Is there a gap in a qubit chain with the move 0100 ↔ 1000?

Each site of an infinite chain has the states |0⟩, |1⟩, and H = Σhᵢ, where hᵢ acts on 4 consecutive sites as P₁ + P₂, with orthogonal projectors on
P₁: |0100⟩ − 2|1000⟩
P₂: |1001⟩
Bound Δ, the infimum of the positive spectrum over all finite defects and domain walls between zero-energy states.

All bounds are rounded outwards (lower ones down, upper ones up). The percentage width comes from the printed bounds, as does the percentage after “at least”, which is rounded down.

The moves conserve the count N(1). Up to period 3, the repeating patterns on which no term acts are 0, 1, 01 and 011.

Upper bounds. H maps a finite defect in such patterns only to other shapes and positions of it, and any positive level among these is at least Δ (z is the Bloch phase per step, tried at ±1). A search of hundreds of defects for low levels gave these examples:
- …111 0001100 111… and …111 01001100 111… form a closed class, which stays in place. On it 5H = [[9,−2], [−2,11]]. Here the lowest level is (10 − √5)/5 ≤ 1.553.
- …111 000 111… and …111 0100 111… form a closed class, which stays in place. On it 5H = [[4,−2], [−2,6]]. Here the lowest level is (5 − √5)/5 ≤ 0.5528.
- …000 1 000… only hops, in steps of 1. On it 5H = 5 − 2z − 2z⁻¹. At z = 1 this is 1/5.

On 5 sites, h₁+h₂ splits the strings on which it acts into connected classes:
00100 01000 10000: [[1,−2,0], [−2,5,−2], [0,−2,4]]/5, eigenvalues 0, 3/5, 7/5
01001 10001: [[6,−2], [−2,4]]/5, characteristic polynomial 5x² − 10x + 4, eigenvalues (5 − √5)/5, (5 + √5)/5
10010 (and 2 more with this spectrum): 1
10100 11000: [[1,−2], [−2,4]]/5, eigenvalues 0, 1

On 7 sites, h₁+h₂+h₃+h₄ has these lowest classes:
0000100 0001000 0010000 0100000 1000000: [[1,−2,0,0,0], [−2,5,−2,0,0], [0,−2,5,−2,0], [0,0,−2,5,−2], [0,0,0,−2,4]]/5, characteristic polynomial x(25x² − 40x + 11)(25x² − 60x + 31), eigenvalues 0, (4 − √5)/5, (6 − √5)/5, (4 + √5)/5, (6 + √5)/5
0001001 0010001 0100001 1000001: [[6,−2,0,0], [−2,5,−2,0], [0,−2,5,−2], [0,0,−2,4]]/5, characteristic polynomial 125x⁴ − 500x³ + 685x² − 370x + 64, eigenvalues 0.330, 0.733, 1.27, 1.67
0010010 0100010 1000010 (and 2 more with this spectrum): [[6,−2,0], [−2,5,−2], [0,−2,4]]/5, eigenvalues 2/5, 1, 8/5
0100100 0101000 0110000 1000100 1001000 1010000 1100000: [[7,−2,0,−2,0,0,0], [−2,5,−2,0,0,0,0], [0,−2,4,0,0,0,0], [−2,0,0,5,−2,0,0], [0,0,0,−2,10,−2,0], [0,0,0,0,−2,5,−2], [0,0,0,0,0,−2,4]]/5, eigenvalues 0.380, 0.440, 0.696, 1.15, …
0100101 1000101 (and 6 more with this spectrum): [[6,−2], [−2,4]]/5, characteristic polynomial 5x² − 10x + 4, eigenvalues (5 − √5)/5, (5 + √5)/5
1001001 1010001 1100001: [[11,−2,0], [−2,5,−2], [0,−2,4]]/5, characteristic polynomial 25x³ − 100x² + 111x − 32, eigenvalues 0.451, 1.22, 2.33

A short certificate, checked exactly, is M = 0.64{h₁,h₂} + 0.16{h₂,h₃} + 0.2{h₃,h₄} + 0.51{h₁,h₃} + 0.49{h₂,h₄} + {h₁,h₄} + ΣᵢΣ_P aᵢ(P) Pᵢ ≥ 0, where h = ΣP:
projector | a₁, a₂, a₃, a₄ | 1 − Σa
P₁ | 0.31, 0.26, 0.15, 0.19 | 0.09
P₂ | 0.3, 0.35, 0.12, 0.14 | 0.09
The anticommutators have total weight 1 at each distance up to 3, as in H², and farther terms commute and have products ≥ 0. So the translates of M add up to at most H² − 0.09H, and Δ ≥ 0.09.

Lower bounds. Let εₘ be the least nonzero level of m consecutive terms with open ends. Terms more than 3 apart commute, so their products are ≥ 0, and ‖h‖ ≤ 1. Squaring the block and adding its translates, as Knabe did, then gives Δ ≥ (mεₘ − 3²)/(m − 3), which no length below makes positive. More flexibly, a semidefinite program makes Σᵢⱼhᵢhⱼ/(m − |i − j|) − γΣhᵢ/m + Y⊗1 − 1⊗Y ≥ 0 on the block, where Y acts on the excited states of m − 1 terms, within each class of strings that they connect. Over all translates Y cancels and only distant products are missing, so H² ≥ γH and Δ ≥ γ.
m | largest matrix | εₘ ≥ | in the class of | unknowns in Y | γ | seconds
4 | 7 | 0.3301 | 0001001 | 36 | 0.199999 | 0.1
5 | 12 | 0.2920 | 00001001 | – | not run | 0.02
6 | 18 | 0.2687 | 000001001 | – | not run | 0.03
7 | 30 | 0.2533 | 0000001001 | – | not run | 0.05
8 | 55 | 0.2426 | 00000001001 | – | not run | 0.09
9 | 88 | 0.2349 | 000000001001 | – | not run | 0.2

What mattered at m = 4. Each version of that inequality is limited by a worst block state (uncertified), whose products at distance 0, 1, … add up to about the best γ, in units of its energy. With Y = 0 it has 7, 24, 14, 55% of its energy on successive terms, whereas Y forces equal shares.
version | % of its energy in the leading parts of h | products by distance | γ
Y = 0 | P₁: 76, P₂: 24 | 1.000, −0.139, −0.659, −0.323 | none
full | P₁: 100 | 1.000, −0.800, ≈0, ≈0 | 0.199999

So 0.199999 ≤ Δ ≤ 1/5, a width of under 0.001% of the upper bound. The level ε₉ exceeds Δ by at least 17%.